The critical coupling of a finite-range well in three dimensions

(a) A particle in three dimensions has H = p² − λv, with ħ = 1, v = 1 + r for r < 1 and v = 0 beyond. Enclose the coupling λ₁ above which it has a negative level with angular momentum ℓ = 1.
(b) As in (a), with v = 1 + 2r in place of 1 + r.
(c) As in (a), with v = 1 + 3r in place of 1 + r.

Bounds are rounded outwards (lower ones down, upper ones up), and β is rounded up. Gaps and percentages come from the rounded numbers as printed.

(a) Writing ψ = rYf(r), with Y a spherical harmonic, makes f a radial function in 5 dimensions, with ∇²f = f″ + 4f′/r and weight r⁴. At zero energy f ∝ 1/r³ outside, so f′(1) = −3f(1). Let G invert f ↦ −∇²f; here Grⁿ = ((n + 5)/3 − rⁿ⁺²)/((n + 2)(n + 5)). Then 1/λ₁ is the top eigenvalue of the positive Birman–Schwinger operator K = Gv. The trace of K is (Gv)(0) = 1/6 + 1/9 = 5/18, so λ₁ ≥ 18/5 = 3.6.

For f > 0 and g = Kf, −∇²g = vf, so Barta's inequality and the Rayleigh quotient of g give inf f/g ≤ λ₁ ≤ ∫vfg/∫vg². Integrals use ∫rⁿ = 1/(n + 5) with the weight.

With f = 1, vf = 1 + r and g = (1/90)h, where h = 25 − 9r² − 5r³.
  (25 − 9r² − 5r³)(f/g − 18/5) = 162r²/5 + 18r³ ≥ 0
  ∫vfh = 5 + 25/6 − 9/7 − 7/4 − 5/9 = 1405/252
  ∫vh² = 125 + 625/6 − 450/7 − 175/2 − 169/9 + 171/10 + 115/11 + 25/12 = 1223021/13860
So λ₁ ≥ 18/5 = 3.6 and λ₁ ≤ 90·(1405/252)/(1223021/13860) < 5.69.

By the trace, K's other eigenvalues are at most 5/18 − 1223021/6954750 ≤ 0.11 = β. This f has ∫vf² = 1/5 + 1/6 = 11/30, and Temple's inequality for K gives λ₁ ≥ (∫vfg − β∫vf²)/(∫vg² − β∫vfg) = (281/4536 − 0.11·(11/30))/(1223021/112266000 − 0.11·(281/4536)) > 5.29.

So 5.29 ≤ λ₁ ≤ 5.69, a gap of 7.1% of λ₁ itself. Numerically (uncertified) λ₁ ≈ 5.633. On the same scale the lower bounds 3.60, 3.60 and 5.29 miss it by 36%, 36% and 6.1%, and the upper by 1.0%.

(b) The trace of K is (Gv)(0) = 1/6 + 2/9 = 7/18, so λ₁ ≥ 18/7 > 2.571.

With f = 1, vf = 1 + 2r and g = (1/90)h, where h = 35 − 9r² − 10r³.
  (35 − 9r² − 10r³)(f/g − 18/7) = 162r²/7 + 180r³/7 ≥ 0
  ∫vfh = 7 + 35/3 − 9/7 − 7/2 − 20/9 = 1469/126
  ∫vh² = 245 + 1225/3 − 90 − 245 − 1319/9 + 171/5 + 460/11 + 50/3 = 130909/495
So λ₁ ≥ 18/7 > 2.571 and λ₁ ≤ 90·(1469/126)/(130909/495) < 3.968.

By the trace, K's other eigenvalues are at most 7/18 − 916363/3635775 ≤ 0.14 = β. This f has ∫vf² = 1/5 + 1/3 = 8/15, and Temple's inequality for K gives λ₁ ≥ (∫vfg − β∫vf²)/(∫vg² − β∫vfg) = (1469/11340 − 0.14·(8/15))/(130909/4009500 − 0.14·(1469/11340)) > 3.780.

So 3.780 ≤ λ₁ ≤ 3.968, a gap of 4.8% of λ₁ itself. Numerically (uncertified) λ₁ ≈ 3.9349. On the same scale the lower bounds 2.571, 2.571 and 3.780 miss it by 35%, 35% and 3.9%, and the upper by 0.84%.

(c) The trace of K is (Gv)(0) = 1/6 + 1/3 = 1/2, so λ₁ ≥ 2.

With f = 1, vf = 1 + 3r and g = (1/30)h, where h = 15 − 3r² − 5r³.
  (15 − 3r² − 5r³)(f/g − 2) = 6r² + 10r³ ≥ 0
  ∫vfh = 3 + 15/2 − 3/7 − 7/4 − 5/3 = 559/84
  ∫vh² = 45 + 225/2 − 90/7 − 105/2 − 49 + 57/10 + 115/11 + 25/4 = 100943/1540
So λ₁ ≥ 2 and λ₁ ≤ 30·(559/84)/(100943/1540) < 3.046.

By the trace, K's other eigenvalues are at most 1/2 − 100943/307450 ≤ 0.18 = β. This f has ∫vf² = 1/5 + 1/2 = 7/10, and Temple's inequality for K gives λ₁ ≥ (∫vfg − β∫vf²)/(∫vg² − β∫vfg) = (559/2520 − 0.18·(7/10))/(100943/1386000 − 0.18·(559/2520)) = 66407/22801 > 2.912.

So 2.912 ≤ λ₁ ≤ 3.046, a gap of 4.4% of λ₁ itself. Numerically (uncertified) λ₁ ≈ 3.0224. On the same scale the lower bounds 2.000, 2.000 and 2.912 miss it by 34%, 34% and 3.7%, and the upper by 0.78%.